Exactly solvable pieces for the SU(3) Heisenberg model on the square-hexagon-dodecagon lattice, J = (1, 1, 1/4)

SU(3) spins, each with three colours, sit on the infinite square-hexagon-dodecagon lattice (4.6.12). Its 2D cell has twelve sites (A1 to A12), and A10(−1,1) is A10 shifted by (−1,1) cells. Each cell's 18 bonds form three symmetry classes:
class 1, J₁ = 1: A1–A4, A2–A3, A5–A6, A7–A9, A8–A11, A10–A12 (making dimers)
class 2, J₂ = 1: A1–A2, A3–A4, A5–A11, A6–A8, A7–A10, A9–A12 (making dimers)
class 3, J₃ = 1/4: A1–A5, A2–A10(−1,1), A3–A8(0,1), A4–A9, A6–A7, A11–A12(−1,0) (making dimers)
H = Σ J Pᵢⱼ counts each bond once, and Pᵢⱼ swaps two sites' colours. Bound the ground-state energy per site, e.

Decimal bounds are rounded outwards (lower ones down, upper ones up). Gaps and percentages come from the printed numbers.

Let pₖ be the mean of ⟨P⟩ over class k. The classes have 1/2, 1/2 and 1/2 bonds per site, so e = (1/2)p₁ + (1/2)p₂ + (1/8)p₃. An operator inequality on a small piece, averaged over its symmetry copies, constrains p₁, p₂ and p₃ in any state. Minimizing e under such constraints gives a lower bound. A piece's sites are numbered as listed. The sum C of all swaps within a set equals Σ (column − row) over the boxes of its Young diagram, which has at most three rows, and subsets' diagrams combine by the Littlewood–Richardson rule. Diagrams are given by row lengths, in the order of the C terms.

Single bonds allow −1 ≤ p₁, p₂, p₃ ≤ 1, so e ≥ −9/8, with the optimum p = (−1, −1, −1).

Stars.
(a) On the three-arm star {A1, A2, A4, A5}, P₁₂+P₁₃+P₁₄ = C(1…4) − C(2…4) has minimum −2, at [2,1,1] [2,1] (C = −2, 0), and next −1, at [3,1] [3] (C = 2, 3). Its bonds 1–3 (class 1), 1–2 (class 2) and 1–4 (class 3) give p₁ + p₂ + p₃ ≥ −2, which the last optimum's −3 violates.
By p₁ ≥ −1, p₂ ≥ −1 and (a), e = (3/8)p₁ + (3/8)p₂ + (1/8)(p₁ + p₂ + p₃) ≥ −3/8 − 3/8 − 1/4 = −1, now at p = (−1, −1, 0).

Complete multipartite pieces.
(b) On the square {A1, A3, A2, A4} (opposite corners first), P₁₃+P₁₄+P₂₃+P₂₄ = C(1…4) − C(3,4) − C(1,2) has minimum −2, at [2,1,1] [2] [1,1] (C = −2, 1, −1) and [2,2] [2] [2] (C = 0, 1, 1), up to swapping like groups of sites, and next 0, for example at [2,1,1] [1,1] [1,1] (C = −2, −1, −1). Its bonds 1–4, 2–3 (class 1) and 1–3, 2–4 (class 2) give 2p₁ + 2p₂ ≥ −2, which the last optimum's −4 violates.
By (a) and (b), e = (1/8)(p₁ + p₂ + p₃) + (3/16)(2p₁ + 2p₂) ≥ −1/4 − 3/8 = −5/8, now at p = (0, −1, −1).

Trial states give upper bounds.
A group of n sites, antisymmetrized in n colours, has P = −1 inside. Between groups of n and m sites with s colours in common, ⟨P⟩ = s/(nm).
Colour {A1, A2} with 1,2, {A3, A4} with 1,3, {A5, A11} with 1,3, {A6, A8} with 1,2, {A7, A10} with 1,3 and {A9, A12} with 1,2, and repeat in every cell. Then p₁ = 1/4, p₂ = −1 and p₃ = 1/4, so e ≤ −11/32 = −0.34375.
Random colours have e = 3/8, and the trial state gains 23/32 on that.

Each row keeps the pieces above it, except in the last column. Gaps run from the exact fractions above to the −11/32 of the trial state, relative to that gain.
pieces added | inequalities kept for these pieces (the strongest for each left side) | e ≥ | gap | e ≥ from these and single bonds
single bonds | 6 | −1.1250 | 109% | −1.1250
stars | 4 | −1.0000 | 91% | −1.0000
complete multipartite pieces | 1 | −0.6250 | 39% | −0.6250
The last column also rests on:
  for complete multipartite pieces, e = (1/8)p₃ + (1/4)(2p₁ + 2p₂) ≥ −1/8 − 1/2 = −5/8
Of the inequalities kept in all rows together, three aren't printed above, as no bound in the table needs them.

So −0.6250 ≤ e ≤ −0.3437. The trial state leaves slack 3/2 in (a) and 1/2 in (b). Multiplied by 1/8 and 3/16, that is 67% and 33% of the gap of 9/32. With e ≤ −11/32, the inequalities above force p₁ ≤ 0.563; p₂ ≤ 0.563.

With unweighted pieces alone, the bound depends on the number of colours as follows:
colours | inequalities that decide | e ≥
2 | p₁ + p₂ ≥ −1 (two-arm star); p₁ + p₂ + p₃ ≥ −1 (three-arm star) | −1/2
3 | p₁ + p₂ + p₃ ≥ −2 (three-arm star); 2p₁ + 2p₂ ≥ −2 (square) | −5/8
4, 5, 6 or 8 | p₁ ≥ −1 (bond); p₂ ≥ −1 (bond); p₃ ≥ −1 (bond) | −9/8